Free energy of the two-species Widom–Rowlinson gas on the close-packed triangular bilayer

The infinite close-packed triangular bilayer has sites A and B in each cell (x,y). The bonds are A–A(1,0), A–A(0,1), A–A(1,−1), A–B, A–B(−1,0), A–B(0,−1), B–B(1,0), B–B(0,1), B–B(1,−1) and their translates, where a bare letter means cell 0. Each site is empty (0, with n = 0) or holds a particle a or b (n = 1). cᵢⱼ is 1 for two particles of different species and otherwise 0. The Boltzmann weight has a factor (1 − cᵢⱼ) for each bond and (1/4)^nᵢ for each site. Z sums these weights on a box of N sites with free boundaries. Bound p = lim (ln Z)/N, which is −βf per site.

Bounds are rounded outwards (lower ones down, upper ones up). Gaps and percentages come from the printed numbers, unless stated otherwise.

Give the states 0, a, b independent probabilities (4/5, 1/5, 0) on every site, which breaks no exclusion. By Gibbs–Bogoliubov, p is at least any state's entropy plus its mean log weight, here 0.5004 + (1/5) ln(1/4), so p ≥ 0.2231.

Order the sites by y, then x, then letter, and write the weight as a product of one factor W per site, which depends on that site and on a few earlier ones, its shield. Summing over the last site turns its W into a number R(shield), and so on backwards, so each site multiplies Z by between min R and max R. Moving a positive factor from some sites in one W to their translates in another leaves p unchanged, and can make R more even. Each site is numbered 0, and its shield 1, 2, … is the first k of its list, but always includes those before the semicolon, with which it interacts.
A: B(−1,0), A(−1,0), A(1,−1), B(0,−1), A(0,−1); B(1,−1), A(2,−1), B(2,−1), B(−2,0), A(3,−1)
B: A, B(−1,0), B(1,−1), B(0,−1); B(2,−1), A(2,−1), A(1,−1), A(3,−1), A(−1,0), B(3,−1)
Shield states are listed up to permuting the species. States that break an exclusion within the shield cannot occur, and are left out.

With nothing moved, only the sites that interact with site 0 matter.
A: With the exclusion already obeyed on 1–2, 1–4, 3–4, 2–5, 3–5 and 4–5, W = (1 − c₀₁)(1 − c₀₂)(1 − c₀₃)(1 − c₀₄)(1 − c₀₅) · (1/4)^n₀, so R(00000) = 1 + 2×1/4 = 3/2, R(0a0b0) = R(0ab00) = R(0abb0) = R(a000b) = R(a0b00) = R(a0b0b) = R(aab00) = 1, and otherwise R = 5/4.
B: With the exclusion already obeyed on 1–2, 1–4, 2–4 and 3–4, W = (1 − c₀₁)(1 − c₀₂)(1 − c₀₃)(1 − c₀₄) · (1/4)^n₀, so R(0000) = 1 + 2×1/4 = 3/2, R(0ab0) = R(a0b0) = R(aab0) = 1, and otherwise R = 5/4.
Hence 1 × 1 ≤ e^(2p) ≤ 3/2 × 3/2, and 0.000 ≤ p ≤ 0.406.

At k = 4, move factors from 2 of A to 0 of A; 1 of A to 0 of B; 1 of B to 0 of A; 2 of B to 0 of B; 1,2 of A to 0,1 of B and 1,2 of B to 0,1 of A.
A: With the exclusion already obeyed on 1–2, 1–4, 3–4, 2–5, 3–5 and 4–5, W = (1 − c₀₁)(1 − c₀₂)(1 − c₀₃)(1 − c₀₄)(1 − c₀₅) · (1/4)^n₀ · (6/7)^(2n₀ − n₀n₁ − n₁ + n₁n₂ − n₂). The 39 sums run from R(0a0b0) = 7/6 to R(a0000) = 7/6 + 1/4 = 17/12.
B: With the exclusion already obeyed on 1–2, 1–4, 2–4 and 3–4, W = (1 − c₀₁)(1 − c₀₂)(1 − c₀₃)(1 − c₀₄) · (1/4)^n₀ · (6/7)^(2n₀ − n₀n₁ − n₁ + n₁n₂ − n₂), so R(0000) = 1 + 2×9/49 = 67/49, R(000a) = R(00a0) = R(00aa) = 1 + 9/49 = 58/49, R(0a00) = R(0a0a) = R(0aa0) = R(0aaa) = 7/6 + 3/14 = 29/21, R(0ab0) = R(a0b0) = R(aab0) = 7/6, and otherwise R = 17/12.
Hence 7/6 × 7/6 ≤ e^(2p) ≤ 17/12 × 17/12, and 0.154 ≤ p ≤ 0.349.

Next, arbitrary moved factors are optimized for each side separately, the lower one by a local search. The upper bound is then the Markov entropy decomposition, which replaces the entropy per site by that of a site given its shield. Gaps are relative to Δ ≈ 0.273, the midpoint of the best bounds.
k | shield states | p ≥ | p ≤ | gap/Δ | time
4 | 58 | 0.253 | 0.302 | 18% | 0.3 s
5 | 84 | 0.255 | 0.302 | 17% | 0.4 s
6 | 183 | 0.262 | 0.292 | 11% | 0.6 s
7 | 367 | 0.267 | 0.279 | 4.4% | 0.9 s
8 | 808 | 0.2686 | 0.2773 | 3.2% | 3 s
9 | 1,776 | 0.2702 | 0.2761 | 2.2% | 14 s
10 | 3,916 | 0.2704 | 0.2755 | 1.9% | 14 s

Adding A(2,−1) for A and A(1,−1) for B at k = 7 divides the gap by 2.5. The Bethe approximation, 0.2672, lies 1.2% of Δ below the best lower bound. At k = 7, the upper bound is 0.406 with nothing moved, 0.355 with one-site factors, 0.287 with pairs, 0.280 with triples and 0.279 with four-site factors, as with all factors. Leaving one site that doesn't interact with site 0 out of a k = 7 shield raises the unrounded upper bound by these shares of Δ: for A, B(1,−1) 5.0%, A(2,−1) 2.2%; for B, B(2,−1) 2.6%, A(2,−1) 2.5%, A(1,−1) 2.5%.

The local distribution that attains the k = 10 upper bound has, uncertified, ⟨nᵢ⟩ = 0.190, against 0.200 in the product state. With the weight (1/4)^(nᵢ) changed to w^(nᵢ), w = 5/24 gives p ≤ 0.2427 and w = 3/10 gives p ≤ 0.3121. As p is convex in ln w, with slope ⟨nᵢ⟩, chords to p ≥ 0.2704 prove 0.151 ≤ ⟨nᵢ⟩ ≤ 0.229, averaged over sites. For the entropy s = p − ⟨nᵢ⟩ ln(1/4) that means 0.47 ≤ s ≤ 0.60, out of ln 3 = 1.099.